Particular solutions in a notched heptagon

The vertices are A(1, 0), B(6, 0), C(9, 1), D(8, 3), E(0, 2), F(0, 1) and G(1, 1), anticlockwise. Enclose the lowest eigenvalues of the continuum −∇² with hard walls.

Bounds are rounded outwards (lower ones down, upper ones up), and the relative error ε is rounded up.

In polar coordinates about a corner, with θ = 0 on the next side and continuous across the polygon, write [ν] = J_ν(1.3r) sin νθ. If ν is a multiple of 180°/angle, this vanishes on both adjacent sides. The sum u of the terms below solves −∇²u = 1.3²u exactly, and is fitted to be small on the walls. Every fit starts from an accurate finite-element estimate of the level.

corner | angle | terms | r, θ at (5.5, 1.5) | value there
A | 90° | 0.05[2] + 0.82[4] | 4.743, 18.4° | 0.2553
B | 161.57° | 0.1[1.114] − 0.42[2.228] + 0.56[3.342] | 1.581, 90.0° | 0.0565
C | 81.87° | 0.35[2.199] | 3.536, 55.3° | 0.0773
D | 109.44° | 0.93[1.645] + 1.75[3.289] | 2.915, 23.8° | 0.8273
E | 97.13° | 0.16[1.853] − 0.59[3.707] | 5.523, 84.8° | −0.0092
F | 90° | 0.06[2] − 0.55[4] | 5.523, 5.2° | −0.0246
G | 270° | 0.24[2/3] + 0.22[4/3] + 0.25[2] − 0.09[8/3] + 0.6[10/3] | 4.528, 96.3° | −0.1802

side | u at its midpoint, corner by corner | proved bound on its size along the side
AB | −0.032 − 0.296 + 0.149 + 0.179 − 0.007 = −0.007 | 0.040
BC | −0.050 − 0.075 − 0.069 − 0.038 + 0.249 = 0.017 | 0.046
CD | −0.139 + 0.094 + 0.025 − 0.002 + 0.047 = 0.025 | 0.038
DE | 0.116 + 0.173 − 0.104 − 0.220 + 0.018 = −0.017 | 0.038
EF | 0.0151 − 0.1410 + 0.0108 + 0.0471 + 0.0630 = −0.0050 | 0.0069
FG | −0.0006 − 0.0886 + 0.0409 + 0.0347 + 0.0214 = 0.0078 | 0.0090
GA | −0.0136 + 0.0469 − 0.0496 + 0.0233 − 0.0051 = 0.0019 | 0.0050

On the disc of radius 1.15 about (5.5, 1.5), the angular mean of u is 1.002 J₀(1.3r), whose square integrates to 1.002²π×1.15²(J₀² + J₁²), with J₀ = 0.515 and J₁ = 0.557 at the rim. So ‖u‖ ≥ 1.54. Then ε = (wall maximum)√area/‖u‖ ≤ 0.046√19.5/1.54 ≤ 0.14, and Moler–Payne puts a level between 1.3²/(1 ± ε), in [1.48, 1.97]. It is λ₁, since finite elements prove λ₂ ≥ 2.32. Longer sums, with the wavenumber refitted, give:

terms | relative error ε | lower | upper | time
24 | 0.017 | 1.669 | 1.728 | 0.4 s
32 | 0.00095 | 1.6967 | 1.7000 | 0.6 s
40 | 0.00020 | 1.69802 | 1.69871 | 0.7 s
48 | 0.00013 | 1.69814 | 1.69859 | 0.8 s

With one corner left out and all 40 terms placed at the others, ε is 0.084 without G (ν = 2/3), 0.049 without B (ν = 1.114), 0.0084 without D (ν = 1.645), 0.00095 without C (ν = 2.199), 0.00038 without E (ν = 1.853), 0.00023 without F (ν = 2) and 0.00018 without A (ν = 2).

Higher levels are enclosed in the same way, and numbered by finite-element bounds on their neighbours.

level | the one before ≤ | the next ≥ | ε, 48 terms | enclosure
2 | 1.70 | 3.16 | 0.00041 | 2.3406 to 2.3426
3 | 2.35 | 4.28 | 0.00093 | 3.1977 to 3.2038
4 | 3.21 | 5.69 | 0.0019 | 4.341 to 4.359